The dipole moment μ_y of methylglyoxal from density matrices under an energy cap

Methylglyoxal, C₃H₄O₂, has the SMILES CC(=O)C=O, whose order numbers its heavy atoms. The conformer taken has these (x, y, z) in Å and their images under x → −x: C1 (0, −0.67, 0.96), C2 (0, −0.36, −0.51), O3 (0, −1.19, −1.40), C4 (0, 1.12, −0.92), O5 (0, 2.03, −0.12), H on C1 (0.88, −0.22, 1.44), H on C1 (0, −1.75, 1.12), H on C4 (0, 1.27, −2.02). Ĥ is the Coulomb Hamiltonian of 8 electrons (30 more are frozen) in 8 orbitals: 2a″² 15a′² 3a″² 16a′² of Hartree–Fock (RHF) in cc-pVDZ, and the lowest 4 of the 10 virtual combinations closest to the STO-3G space. Its rounded integrals define a finite-basis problem, not the continuum one. Energies are in mEh, with totals counted from E(RHF) = −265.661 Eh. The Fock levels are 2a″ −550 (41% on O5), 15a′ −509, 3a″ −508 (48% on O3), 16a′ −420 (32% on O3), 4a″ 137 (28% on C4), 5a″ 303 (35% on C4), 17a′ 502 (33% on C4) and 18a′ 591 (41% on C1). Percentages are uncertified weights of orbitals on atoms and, below, of vectors in excitations i → a of the RHF determinant (only the largest are listed).

ψ is the lowest of 900 ¹A′ states (in Cs), and A is the dipole moment μ_y, Σqy over all charges q, about the centre of nuclear charge (in D). Operators are projected on these states. Enclose ⟨A⟩ in ψ by semidefinite programs over the 580 elements of the one- and two-electron density matrices, given the electron number N, the spin S and an upper bound U on the energy. Bounds are rounded outwards. Widths are taken from the printed bounds; other table entries, intermediate steps and diagnostics use unrounded values.

The one-electron matrix of A has the rounded eigenvalues −8.13, −6.68, −3.93, −0.87, 2.52, 4.43, 5.66, 5.87, and the frozen electrons add 5.89. Filling the unrounded ones from either end with 4 pairs gives A₋ = −33.4 ≤ A ≤ A₊ = 42.9. Shell by shell, RHF gives 5.889 (frozen electrons) − 2×3.777 (2a″) − 2×1.025 (15a′) + 2×2.319 (3a″) − 2×0.600 (16a′) ≈ −0.28. Every state has ⟨O†O⟩ ≥ 0 for O ~ aa (D), a†a† (Q) and a†a (G), and ⟨O†O + OO†⟩ ≥ 0 for aaa (T1) and a†aa (T2). For O ~ a†a that keep its spin and spatial symmetry, the eigenstate ψ also obeys 12 Brillouin equations ⟨[Ĥ, O]⟩ = 0 (B) and, being the lowest, stability, ⟨[O†, [Ĥ, O]]⟩ ≥ 0 (St). So ⟨A⟩ lies between the extremes of A over all density matrices that pass these tests and have ⟨Ĥ⟩ ≤ U; no gap is needed. With U = −41.22, from full CI, verified dual solutions give these intervals, whose widths are in units of 0.0722, the distance from RHF's −0.2768 to the uncertified true −0.2046:
conditions | largest block | seconds | energy ≥ | ⟨A⟩ | width
D and occupations ≤ 2 | 20 | 0.43 | −3701 | [−26.0, 26.1] | 720
DQ | 20 | 0.50 | −112 | [−4.4, 7.0] | 160
DQG | 32 | 1.2 | −43.7 | [−0.9, 0.5] | 19
DQG + B | 32 | 1.0 | −43.7 | [−0.36, −0.05] | 4.3
DQG + T1 + T2 | 256 | 39 | −41.305 | [−0.32, −0.09] | 3.2
DQG + T1 + T2 + B | 256 | 43 | −41.305 | [−0.228, −0.182] | 0.64

B removes 78% of the DQG width. It cannot raise the energy bound, since the relaxed set is closed under orbital rotations. T1 and T2 take the distance from that bound to U from 2.48 to 0.085, for which a square-root law predicts a width of 1.4×√(0.085/2.48) ≈ 0.26; it is 0.23. Keeping occupations between 0 and 2, DQG + B gives [−0.49, 0.07] without D, [−0.57, 0.07] without Q and [−3.3, 6.5] without G.

On states of this N and S, with the squares O†O sorted by O's spin, the DQG certificates read, with rounded multipliers, A + 0.9 ⪰ 0.127(U − Ĥ) + squares, whose mean in ψ includes 69% from singlet G, 11% from triplet G and 7.5% from singlet D; and 0.5 − A ⪰ 0.126(U − Ĥ) + squares, whose mean in ψ includes 70% from singlet G, 12% from triplet G and 7.9% from singlet D. DQG's extreme one-electron density matrices (uncertified) differ most in:
element | of A | at the minimum | in ψ | at the maximum
3a″–4a″ | 2.57 | −0.068 | −0.002 | 0.057
16a′–17a′ | 1.93 | −0.046 | −0.001 | 0.042
2a″–4a″ | 1.22 | 0.012 | 0.030 | 0.065
2a″–5a″ | 0.9 | 0.001 | 0.014 | 0.023
The minimum has |⟨[Ĥ, O]⟩| = 80 for the rotation of 3a″ into 4a″, and a violated doublet T2 condition, led by a†(3a″) a(3a″) a(4a″). The maximum has |⟨[Ĥ, O]⟩| = 77 for the rotation of 3a″ into 4a″, and a violated doublet T2 condition, led by a†(2a″) a(3a″) a(4a″).

Looser caps give these intervals, beside the extremes over genuine states under the same cap:
cap U | all ¹A′ states (uncertified) | DQG | DQG + B | DQG + B + St
none | – | [−33.4, 42.9] | [−31.4, 37.9] | [−14.7, 20.2]
0 (RHF) | [−2.8, 2.3] | [−2.9, 2.5] | [−1.3, 0.9] | [−1.3, 0.9]
−40.2 (CISD) | [−0.60, 0.19] | [−1.0, 0.6] | [−0.40, −0.02] | [−0.40, −0.02]
−41.22 (full CI) | [−0.240, −0.169] | [−0.9, 0.5] | [−0.36, −0.05] | [−0.36, −0.05]

Under the RHF and CISD caps, DQG + B gives a narrower interval than perfect knowledge of which density matrices belong to states would. With no cap, B and St leave 46% of DQG's interval, and B alone 91%. The RHF value, −0.2768, is first excluded by DQG + T1 + T2 + B, and that proves that correlation in this space raises ⟨A⟩ by 0.048 to 0.095 D. ⟨A⟩ is negative, as DQG + B is the first to prove.